Quantum free energy of a crystal with the face-centred cubic structure at T = 1/10

An infinite crystal has lattice vectors (0, 1, 1), (1, 0, 1) and (1, 1, 0), with A of mass 1 at (0, 0, 0). Each pair along a unit vector n has energy ½κ(n·(u − u′))² in its displacements, with κ = 2 at distance √2 and κ = 1 at distance 2. With ħ and Boltzmann's constant 1, bound W, the excess of the quantum over the classical free energy per mode.

Bounds are rounded outwards (lower ones down, upper ones up), and the gaps between them come from the printed numbers.

W is the mean of g = T ln(sinh y/y), y = 5√x, over the eigenvalues x = ω² of D, the matrix of force constants. As a sum of T ln(1 + x/ν²) over Matsubara frequencies ν, g(x) has derivatives of alternating sign. Since (a − b)² ≤ 2a² + 2b² for each spring, x is at most twice the highest ω² of one atom with the rest clamped, so x ≤ 20.

Each site has twelve springs of 2 and six springs of 1, so its own block of D has eigenvalues 10, 10, 10 and it adds to tr D² 3×10² + 12×4 + 6×1 = 354.

For k = 0, 1, …, the moments mₖ = ⟨xᵏ⟩ begin 1, 10, 118, 1556, 22182, 333780, 5214124, 83647896. The means of (20 − x)xᵏ begin 10, 82, 804, 8938, 109860, 1461476.

A Gauss, Radau or Lobatto rule replaces the spectrum by a few weighted nodes with the same moments up to order K, fixing none, one or both ends of x's range as nodes. The others are the roots of a polynomial that is orthogonal under the weight which vanishes at those ends. The rule integrates a Hermite interpolant of g, whose remainder has one sign, so rules with a node at 0 give lower bounds and the others upper bounds.
K = 1: Lobatto gives (1/2) g(0) + (1/2) g(20), so W ≥ 0.928.
   Gauss gives g(10), so W ≤ 1.236.
K = 2: Radau gives (9/59) g(0) + (50/59) g(59/5), so W ≥ 1.155.
   Radau gives (50/59) g(41/5) + (9/59) g(20) ≈ 0.9291 + 0.2831, so W ≤ 1.213.
K = 3: Lobatto gives (329/4020) g(0) + 0.8203 g(402/41) + (409/4180) g(20) ≈ 0 + 1.0018 + 0.1816, so W ≥ 1.183.
   Gauss, from the roots of 9x² − 188x + 818, gives 0.5521 g((94 − √1474)/9) + 0.4479 g((94 + √1474)/9) ≈ 0.509 + 0.696, so W ≤ 1.205.
K = 4: Radau, from the roots of 409x² − 9553x + 49085, gives 0.03702 g(0) + 0.6355 g(7.632) + 0.32751 g(15.725) ≈ 0 + 0.6669 + 0.5288, so W ≥ 1.1957.
   Radau, from the roots of 329x² − 5863x + 21625, gives 0.40313 g(5.2138) + 0.5463465 g(12.60690) + 0.05052 g(20) ≈ 0.33414 + 0.77490 + 0.09377, so W ≤ 1.2029.
K = 5: Lobatto, from the roots of 21625x² − 455592x + 2109899, gives 0.02671 g(0) + 0.5449 g(6.874) + 0.39841 g(14.194) + 0.02996 g(20) ≈ 0 + 0.5363 + 0.6059 + 0.0556, so W ≥ 1.1978.
   Gauss, from the roots of 1817x³ − 53306x² + 445049x − 987634, gives 0.18253 g(3.5368) + 0.57565 g(9.3320) + 0.24182 g(16.469) ≈ 0.11808 + 0.68242 + 0.40112, so W ≤ 1.2017.
K = 6: Radau, from the roots of 493817x³ − 16389923x² + 165393338x − 496754239, gives 0.01702 g(0) + 0.34019 g(5.5245) + 0.4481 g(10.79) + 0.194696 g(16.8759) ≈ 0 + 0.29239 + 0.57949 + 0.32757, so W ≥ 1.1994.
   Radau, from the roots of 563473x³ − 15000337x² + 110740762x − 205679321, gives 0.1213 g(2.821) + 0.564373 g(8.40418) + 0.29797 g(15.396) + 0.01636 g(20) ≈ 0.06765 + 0.62804 + 0.47524 + 0.03036, so W ≤ 1.2013.

Gaps are relative to the last row's midpoint, W ≈ 1.20, and some odd K are skipped.
K | W ≥ | W ≤ | gap/W
6 | 1.1994 | 1.2013 | 0.16%
7 | 1.2000 | 1.2011 | 0.092%
8 | 1.20042 | 1.20100 | 0.048%
10 | 1.20068 | 1.20090 | 0.018%
12 | 1.200776 | 1.200863 | 0.0073%
These rules and 12 exact moments took 0.1 s. The Wigner–Kirkwood series begins 25/6 − 1475/36 + 486250/567 − 11553125/504 ≈ −22102, with growing terms. Over a range of T, K = 8 gives:
T | W ≥ | W ≤
2/5 | 0.735473 | 0.735478
1/5 | 0.99983 | 0.99997
1/10 | 1.20042 | 1.20100
1/20 | 1.3350 | 1.3362
1/40 | 1.4195 | 1.4211

The derivatives of √x alternate too, so the K = 12 rules put the zero-point energy per mode at 1.53982 ≤ ⟨ω⟩/2 ≤ 1.54041.